Bounds on the spin states of a ligand-bridged chain of ions of spin 1/2, 3/2 and 1/2, with a hole

The cluster has seven orbitals and eight electrons, with model parameters in eV:
- ions A and C: orbital d₁ at ε = −1; U = 4
- ligands L and M: orbital p at ε = −3; U = 3
- ion B: orbitals d₁, d₂ and d₃ at ε = −5.8; U = 4, J = 0.8
Each atom has Σ εᵢnᵢ + U Σ nᵢ↑nᵢ↓, plus Kanamori's (U − 5J/2)nᵢnⱼ − 2J Sᵢ·Sⱼ + J(c†ᵢ↑c†ᵢ↓cⱼ↓cⱼ↑ + h.c.) for each pair of its orbitals. The hopping −t Σσ (c†ᵢσ cⱼσ + h.c.) has t = 0.8 for A(d₁)–L(p), B(d₁)–L(p), B(d₁)–M(p) and C(d₁)–M(p).

E(S) is this finite model's lowest energy with total spin S, measured from −20.6 eV, the rounded minimum without hopping. Which spin is lowest, and how much of the Hilbert space does a proof need?

Bounds are rounded outwards (lower ones down, upper ones up, after a tiny safety margin that can shift even round values). Differences and percentages come from the printed numbers.

Write n(s) for an atom with n electrons and spin s. The atomic multiplets used below are
- A and C: 0(0) at 0; 1(1/2) at −1; 2(0) at 2
- L and M: 0(0) at 0; 1(1/2) at −3; 2(0) at −3
- B: 2(1) at −10; 3(3/2) at −12.6; 3(1/2) at −10.2; 4(1) at −9.6

Sort the states of spin S into classes by the multiplet on each atom, merging classes that differ by a symmetry of the bond pattern. If a state's parts have lengths xₖ, then ⟨H⟩ ≥ Σ fₖxₖ² − 2Σ τₖₗxₖxₗ, where fₖ is class k's atomic energy and τₖₗ, for l < k, is the norm of the hopping between two classes. So this comparison matrix's lowest eigenvalue bounds E(S) from below. H also conserves the parity of the electron count in each of {A(d₁), L(p), B(d₁), M(p), C(d₁)}, B(d₂) and B(d₃), so each parity sector can have its own matrix, and E(S) is at least the least of their bounds. Numerically a lowest state lies in (even, odd, odd) for S = 1 and 3. There the matrix has 44 classes for S = 1 and three classes for S = 3, of which the table lists the main ones.

class | A L B M C | f | τ to earlier rows, S = 1 | τ to earlier rows, S = 3 | x² at the bound, S = 1 | true weight
1 | 1(1/2) 2(0) 3(3/2) 1(1/2) 1(1/2) | 0 | – | – | 0.526 | 0.598
2 | 1(1/2) 2(0) 3(3/2) 2(0) 0(0) | 1 | 1.13 to 1 | no such state | 0.126 | 0.170
3 | 1(1/2) 2(0) 3(1/2) 1(1/2) 1(1/2) | 2.4 | – | no such state | 0.054 | 0.011
4 | 1(1/2) 2(0) 2(1) 2(0) 1(1/2) | 2.6 | 1.31 to 1, 0.924 to 3 | no such state | 0.074 | 0.048
5 | 1(1/2) 1(1/2) 4(1) 1(1/2) 1(1/2) | 3 | 1.13 to 1, 1.13 to 3 | 1.13 to 1 | 0.082 | 0.058
6 | 2(0) 1(1/2) 3(3/2) 1(1/2) 1(1/2) | 3 | 0.800 to 1 | 0.800 to 1 | 0.034 | 0.039
7 | 1(1/2) 2(0) 3(1/2) 2(0) 0(0) | 3.4 | 1.13 to 3 | no such state | 0.008 | 0.0006
8 | 1(1/2) 1(1/2) 4(1) 2(0) 0(0) | 4 | 0.800 to 2, 1.60 to 5, 0.800 to 7 | no such state | 0.022 | 0.018
9 | 1(1/2) 2(0) 4(1) 1(1/2) 0(0) | 4 | 0.800 to 2, 0.800 to 7 | no such state | 0.006 | 0.006
10 | 2(0) 1(1/2) 3(3/2) 2(0) 0(0) | 4 | 0.800 to 2, 1.13 to 6 | no such state | 0.008 | 0.011
11 | 2(0) 1(1/2) 2(1) 2(0) 1(1/2) | 5.6 | 1.13 to 4, 0.924 to 6 | no such state | 0.007 | 0.005
12 | 1(1/2) 2(0) 4(1) 0(0) 1(1/2) | 6 | 0.924 to 1, 0.653 to 3, 0.800 to 9 | no such state | 0.013 | 0.009
13 | 2(0) 0(0) 3(3/2) 2(0) 1(1/2) | 6 | 1.13 to 1, 0.800 to 11 | no such state | 0.015 | 0.016
14 | 2(0) 0(0) 4(1) 1(1/2) 1(1/2) | 9 | 1.60 to 5, 0.924 to 6, 0.800 to 13 | no such state | 0.006 | 0.004
the rest | … | … | … | … | 0.019 | 0.006

With their entries unrounded, the whole matrices' lowest eigenvalues are at least −2.028 and −0.543. Next, keep all states below a cut in f. Alone they give an upper bound. Keeping their coupling to the rest, whose own block is replaced by floors from its comparison matrix, gives a lower bound. For S = 1 the cuts keep 6, 44, 227, 445 and 577 of 588 states. The last row is a verified diagonalization, and the others took 3.5 s in all.

method | E(0) | E(1) | E(2) | E(3)
classes by charge alone | ≥ −1.992 | ≥ −2.248 | ≥ −2.100 | ≥ −0.543
classes by multiplet | ≥ −1.610 | ≥ −2.204 | ≥ −1.949 | ≥ −0.543
classes by multiplet and parity | ≥ −1.349 | ≥ −2.028 | ≥ −1.884 | ≥ −0.543
cut at 1 eV | [−1.349, 0.001] | [−2.028, 0.001] | [−1.884, 0.001] | [−0.543, 0.001]
cut at 3 eV | [−1.349, −0.588] | [−2.028, −0.904] | [−1.852, −0.950] | [−0.543, 0.001]
cut at 6 eV | [−1.227, −1.020] | [−1.667, −1.390] | [−1.587, −1.374] | [−0.543, −0.542]
cut at 10 eV | [−1.174, −1.172] | [−1.622, −1.611] | [−1.586, −1.585] | [−0.543, −0.542]
cut at 16 eV | [−1.174, −1.173] | [−1.622, −1.621] | [−1.586, −1.585] | [−0.543, −0.542]
all states | [−1.1732, −1.1731] | [−1.6215, −1.6214] | [−1.5859, −1.5858] | [−0.5421, −0.5420]

For S = 1 the multiplet bound in the sector shown misses the last row's upper end by 0.4066 eV, or 25% of |E(1)|, which measures the gain from hopping. Making the true state's couplings between classes all negative changes nothing, so the slack comes from its parts not attaining the norms and floors. The ground state is a triplet, and the quintet is 35.5 to 35.7 meV higher. Given its upper bound, the rows down to the cut at 6 eV already exclude the other spins shown.

With every hopping scaled, the bound by multiplet and parity and a numerical eigenvector give these brackets.

factor | E(0) | E(1) | E(2) | E(3) | width/|E(1)|
0.25 | [−0.08103, −0.08048] | [−0.173, −0.139] | [−0.172, −0.139] | [−0.03949, −0.03948] | 24%
0.5 | [−0.3253, −0.3156] | [−0.617, −0.500] | [−0.604, −0.499] | [−0.15228, −0.15227] | 23%
1.5 | [−3.041, −2.386] | [−3.911, −3.080] | [−3.451, −2.936] | [−1.06321, −1.06320] | 27%
2 | [−5.069, −3.804] | [−6.054, −4.755] | [−5.166, −4.428] | [−1.65120, −1.65119] | 27%